Density-matrix bounds for trans-hex-3-ene-1,5-diyne (C₆H₄) as the C3–C4 bond stretches, (8e, 8o)

The model geometry is planar C2h, with these bond lengths in Å: C1–C2, C5–C6 1.20; C2–C3, C4–C5 1.40; C3–C4 1.34; C1–H1, C6–H4 1.05; C3–H2, C4–H3 1.08. Angles: C2–C1–H1 180°, C1–C2–C3 180°, C4–C5–C6 180°, C5–C6–H4 180°, C2–C3–C4 123°, H2–C3–C4 121°. Dihedral: C2–C3–C4–C5 180°. From there C3–C4 is set to r = 1.1, 1.34, 1.6, 1.9, 2.3, 2.7 and 3.4 Å, the pieces moving rigidly. At each point H is the Coulomb Hamiltonian of 8 electrons in the 8 natural orbitals of a ¹Ag CASSCF/6-31G solution, with 16 inner orbitals (7 ag, 1 bg, 1 au, 7 bu) kept full. This finite model is defined by its integrals in double precision, and its lower bounds say nothing about the continuum.

Orbitals at 1.34 Å (C2h labels; main atomic weights):
1 (ag): σ(C3–C4); C3/C4 2s 42%, C3/C4 2p 39%
2 (bu): σ(C3–H2, C4–H3); C3/C4 2p 46%, H2/H3 1s 37%
3 (ag): σ(C–C, C–H); C3/C4 2p 66%, H2/H3 1s 32%
4 (au): π(C3–C4); C3/C4 2p 94%
5 (bg): π*(C3–C4); C3/C4 2p 93%
6 (bu): σ*(C–C, C–H); C3/C4 2s 47%, H2/H3 1s 37%
7 (ag): σ*(C3–H2, C4–H3); H2/H3 1s 50%, C3/C4 2p 30%
8 (bu): σ*(C3–C4); C3/C4 2p 63%, H2/H3 1s 24%

E(r) is H's lowest singlet eigenvalue, in millihartree (mEh) from −229.303 hartree. The correlation energy will mean its depth below the restricted Hartree–Fock solution of H that is reached from Φ, the closed-shell determinant of these orbitals with most weight in that state. How do the lower bounds hold up along this path, and do MP2 or coupled cluster fall below them?

Energy bounds are rounded outwards (lower ones down, upper ones up), and MP2, CCSD and CCSD(T) energies towards E. The bounds' gaps, and the percentages that follow, come from the printed numbers.

⟨H⟩ is linear in the one- and two-electron density matrices (the moments), so its minimum under conditions that every state obeys is a lower bound, here certified in interval arithmetic. The minimizing moments are called the optimum. With annihilators a, occupations n = a†a and their total N, ⟨B†B⟩ ≥ 0 for any linear combination B of monomials aa (D), a†a† (Q) or a†a (G). For aaa (T1) or a†aa (T2), the three-electron terms cancel in ⟨B†B + BB†⟩ ≥ 0. The moments are spin-invariant, and obey the sum rules ⟨X(N − 8)⟩ = ⟨XS_z⟩ = 0 for X = 1 or a†a.

Full CI gives the trial state Ψ (¹Ag), which is numerically exact, so the gaps below are the lower bounds' own slack.
r | natural occupations | weight of Φ | correlation energy | E ≤
1.1 Å | 1.99 1.98 1.98 1.96 0.04 0.02 0.02 0.01 | 0.96 | 79.3 | 28.270
1.34 Å | 1.98 1.98 1.98 1.93 0.07 0.02 0.02 0.02 | 0.94 | 96.7 | −96.178
1.6 Å | 1.98 1.98 1.96 1.86 0.14 0.04 0.02 0.02 | 0.89 | 120 | −62.590
1.9 Å | 1.98 1.98 1.92 1.72 0.28 0.08 0.02 0.02 | 0.81 | 155 | 14.545
2.3 Å | 1.98 1.98 1.79 1.43 0.57 0.21 0.02 0.02 | 0.63 | 214 | 93.092
2.7 Å | 1.98 1.98 1.54 1.18 0.82 0.46 0.02 0.02 | 0.42 | 286 | 130.314
3.4 Å | 1.98 1.98 1.19 1.04 0.96 0.81 0.02 0.02 | 0.25 | 398 | 146.100

Lower bounds, with each gap as a share of the correlation energy:
r | DQ | DQG | DQG+T1 | DQG+T1+T2
1.1 Å | −257 (360%) | 18.65 (12%) | 26.25 (2.5%) | 28.119 (0.19%)
1.34 Å | −604 (525%) | −106.45 (11%) | −98.55 (2.5%) | −96.430 (0.26%)
1.6 Å | −1051 (824%) | −74.30 (9.8%) | −65.70 (2.6%) | −63.065 (0.40%)
1.9 Å | −1344 (876%) | 0.44 (9.1%) | 10.61 (2.5%) | 13.675 (0.56%)
2.3 Å | −1574 (779%) | 79.24 (6.5%) | 89.07 (1.9%) | 92.069 (0.48%)
2.7 Å | −1758 (660%) | 118.75 (4.0%) | 127.52 (0.98%) | 129.833 (0.17%)
3.4 Å | −2044 (550%) | 140.28 (1.5%) | 145.018 (0.27%) | 146.022 (0.020%)
mean seconds | 0.1 | 0.2 | 0.5 | 2.5

Next is the DQG optimum, uncertified. An eigenvalue is the least value of a condition's mean square over B with coefficients of norm 1 (– if above −10⁻⁵).
r | DQG gap | largest difference from Ψ's occupations | T1 eigenvalue | T2 eigenvalue | gap closed by T1
1.1 Å | 9.62 | 0.0058 | −0.0047 | −0.0075 | 79%
1.34 Å | 10.272 | 0.0097 | −0.0050 | −0.0086 | 77%
1.6 Å | 11.71 | 0.015 | −0.0063 | −0.012 | 73%
1.9 Å | 14.105 | 0.013 | −0.010 | −0.019 | 72%
2.3 Å | 13.852 | 0.021 | −0.020 | −0.033 | 71%
2.7 Å | 11.564 | 0.046 | −0.044 | −0.072 | 76%
3.4 Å | 5.82 | 0.065 | −0.055 | −0.093 | 81%

At 1.34 Å, Ψ has the leading weights |22220000⟩ 0.936, |22202000⟩ 0.029, |12211100⟩ 0.0042 (digits are occupations of that point's natural orbitals, in order). The DQG optimum violates T2, for example on orbitals 6 [σ*(C–C, C–H)], 7 [σ*(C3–H2, C4–H3)] and 8 [σ*(C3–C4)]. Take B₁ = a†₇↓a₈↑a₆↑, B₂ = a†₆↓a₈↑a₇↑ and B₃ = a†₈↓a₈↑a₇↑ (braces are anticommutators).
rounded mean of | Ψ | DQG
{B₁†, B₁} = n₆↑(1−n₇↓)n₈↑ + (1−n₆↑)n₇↓(1−n₈↑) = n₇↓ − n₆↑n₇↓ + n₆↑n₈↑ − n₇↓n₈↑ | 0.0049 | 0.0061
{B₂†, B₂} = (1−n₆↓)n₇↑n₈↑ + n₆↓(1−n₇↑)(1−n₈↑) | 0.0063 | 0.0043
{B₃†, B₃} = n₇↑n₈↑(1−n₈↓) + (1−n₇↑)(1−n₈↑)n₈↓ | 0.0044 | 0.0028
{B₁†, B₂} = −[n₈↑ + (1−n₈↑)]a†₆↑a†₆↓a₇↓a₇↑ = −a†₆↑a†₆↓a₇↓a₇↑ | −0.0031 | −0.0039
{B₁†, B₃} = −[n₈↑ + (1−n₈↑)]a†₆↑a†₈↓a₇↓a₇↑ = −a†₆↑a†₈↓a₇↓a₇↑ | 0.0015 | 0.0009
{B₂†, B₃} = −[n₇↑n₈↑ − (1−n₇↑)(1−n₈↑)]a†₈↓a₆↓ = (1 − n₇↑ − n₈↑)a†₈↓a₆↓ | 0.0015 | 0.0037
For B = B₁ + B₂ − B₃, the last column gives ⟨B†B + BB†⟩ = 0.0061 + 0.0043 + 0.0028 − 2×0.0039 − 2×0.0009 − 2×0.0037 = −0.0038, against 0.0034 in Ψ. Alone, this 3×3 block gives E ≥ −106.40, closing 0.5% of the gap.

That optimum also violates T1, for example on orbitals 2 [σ(C3–H2, C4–H3)], 4 [π(C3–C4)] and 5 [π*(C3–C4)]. Take B₁ = a₄↑a₂↓a₂↑ and B₂ = a₅↓a₅↑a₄↑.
rounded mean of | Ψ | DQG
{B₁†, B₁} = n₂↑n₂↓n₄↑ + (1−n₂↑)(1−n₂↓)(1−n₄↑) = 1 − n₂↑ − n₂↓ − n₄↑ + n₂↑n₂↓ + n₂↑n₄↑ + n₂↓n₄↑ | 0.9496 | 0.9519
{B₂†, B₂} = n₄↑n₅↑n₅↓ + (1−n₄↑)(1−n₅↑)(1−n₅↓) | 0.0007 | 0.0003
{B₁†, B₂} = [n₄↑ + (1−n₄↑)]a†₂↑a†₂↓a₅↓a₅↑ = a†₂↑a†₂↓a₅↓a₅↑ | −0.0146 | −0.0395
In the last column the cross term's size exceeds the Cauchy–Schwarz limit √(0.9519×0.0003) = 0.0169. For B = B₁ + 16B₂, ⟨B†B + BB†⟩ = 0.9519 + 256×0.0003 − 32×0.0395 = −0.2353, against 0.6616 in Ψ. Alone, this 2×2 block gives E ≥ −106.41, closing 0.4% of the gap.

At 1.9 Å, where the DQG gap is largest in mEh, Ψ has the leading weights |22220000⟩ 0.811, |22202000⟩ 0.115, |22111100⟩ 0.027. The DQG optimum violates T2, for example on orbitals 3 [σ(C3–C4)], 4 [π(C3–C4)] and 6 [σ*(C3–C4)]. Take B₁ = a†₆↓a₆↑a₄↑ and B₂ = a†₃↓a₄↑a₃↑.
rounded mean of | Ψ | DQG
{B₁†, B₁} = n₄↑n₆↑(1−n₆↓) + (1−n₄↑)(1−n₆↑)n₆↓ = n₆↓ + n₄↑n₆↑ − n₄↑n₆↓ − n₆↑n₆↓ | 0.0189 | 0.0201
{B₂†, B₂} = n₃↑(1−n₃↓)n₄↑ + (1−n₃↑)n₃↓(1−n₄↑) | 0.0028 | −0.0002
{B₁†, B₂} = −[n₄↑ + (1−n₄↑)]a†₃↓a†₆↑a₆↓a₃↑ = −a†₃↓a†₆↑a₆↓a₃↑ | 0.0052 | 0.0086
The last column's −0.0002 for B₂ is already impossible, and the cross term makes it worse. For B = B₁ − 2B₂, ⟨B†B + BB†⟩ = 0.0201 − 4×0.0002 − 4×0.0086 = −0.0151, against 0.0093 in Ψ. Alone, this 2×2 block gives E ≥ 0.83, closing 2.8% of the gap.

That optimum also violates T1, for example on orbitals 3 [σ(C3–C4)], 4 [π(C3–C4)] and 6 [σ*(C3–C4)]. For B = a₆↑a₄↑a₃↑, {B†, B} = n₃↑n₄↑n₆↑ + (1−n₃↑)(1−n₄↑)(1−n₆↑) = 1 − n₃↑ − n₄↑ − n₆↑ + n₃↑n₄↑ + n₃↑n₆↑ + n₄↑n₆↑ has the mean 0.001 in Ψ, but −0.002 in that optimum. Alone, this inequality gives E ≥ 0.59, closing 1.1% of the gap.

At 3.4 Å, Ψ has the leading weights |22220000⟩ 0.247, |22111100⟩ 0.228, |22202000⟩ 0.222. The DQG optimum violates T1, for example on orbitals 3 [σ(C3–C4)], 4 [π(C3–C4)], 5 [π*(C3–C4)] and 6 [σ*(C3–C4)]. Take B₁ = a₆↑a₅↓a₅↑ and B₂ = a₅↑a₄↑a₃↓.
rounded mean of | Ψ | DQG
{B₁†, B₁} = n₅↑n₅↓n₆↑ + (1−n₅↑)(1−n₅↓)(1−n₆↑) = 1 − n₅↑ − n₅↓ − n₆↑ + n₅↑n₅↓ + n₅↑n₆↑ + n₅↓n₆↑ | 0.389 | 0.498
{B₂†, B₂} = n₃↓n₄↑n₅↑ + (1−n₃↓)(1−n₄↑)(1−n₅↑) | 0.156 | 0.024
{B₁†, B₂} = [n₅↑ + (1−n₅↑)]a†₅↓a†₆↑a₄↑a₃↓ = a†₅↓a†₆↑a₄↑a₃↓ | −0.243 | −0.176
In the last column the cross term's size exceeds the Cauchy–Schwarz limit √(0.498×0.024) = 0.109. For B = B₁ + 2B₂, ⟨B†B + BB†⟩ = 0.498 + 4×0.024 − 4×0.176 = −0.110, against 0.041 in Ψ. Alone, this 2×2 block gives E ≥ 140.48, closing 3.4% of the gap.

MP2, CCSD (iterated from the CISD amplitudes) and CCSD(T) are floating-point values for the same H, on the restricted Hartree–Fock solution that Φ relaxes to. A value below a lower bound is marked with the first rung that shows it. Unmarked values lie above E.
r | HOMO–LUMO gap (hartree) | MP2 | CCSD | CCSD(T)
1.1 Å | 0.85 | 47.4 | 28.49 | 28.371
1.34 Å | 0.63 | −73.6 | −95.72 | −95.91
1.6 Å | 0.48 | −35.9 | −61.54 | −61.82
1.9 Å | 0.36 | 45.8 | 16.8 | 16.44
2.3 Å | 0.26 | 127.8 | 94.35 | 93.67
2.7 Å | 0.20 | 157.3 | 118.9 < DQG+T1 | 117.2 < DQG
3.4 Å | 0.14 | 90.8 < DQG | 117.8 < DQG | 112.8 < DQG
CCSD is below this H's exact energy at 2.7 Å and 3.4 Å, at 3.4 Å by at least 146.022 − 117.8 = 28.222 mEh (7.1% of the correlation energy). CCSD(T) is below this H's exact energy at 2.7 Å and 3.4 Å, at 3.4 Å by at least 146.022 − 112.8 = 33.222 mEh (8.3% of the correlation energy). MP2 is below this H's exact energy at 3.4 Å, by at least 146.022 − 90.8 = 55.222 mEh (14% of the correlation energy).

One point's lower bound and another's upper bound enclose E(3.4 Å) − E(1.34 Å), which the trial energies put at 242.278.
conditions | at least | at most | width over that
DQG | 140.28 − (−96.178) = 236.458 | 146.100 − (−106.45) = 252.55 | 6.6%
DQG+T1 | 145.018 − (−96.178) = 241.196 | 146.100 − (−98.55) = 244.65 | 1.4%
DQG+T1+T2 | 146.022 − (−96.178) = 242.2 | 146.100 − (−96.430) = 242.53 | 0.14%
DQG proves that 1.34 Å is the lowest of these points in this orbital space, whereas DQ cannot rule out 1.1 Å, 1.6 Å, 1.9 Å, 2.3 Å, 2.7 Å or 3.4 Å.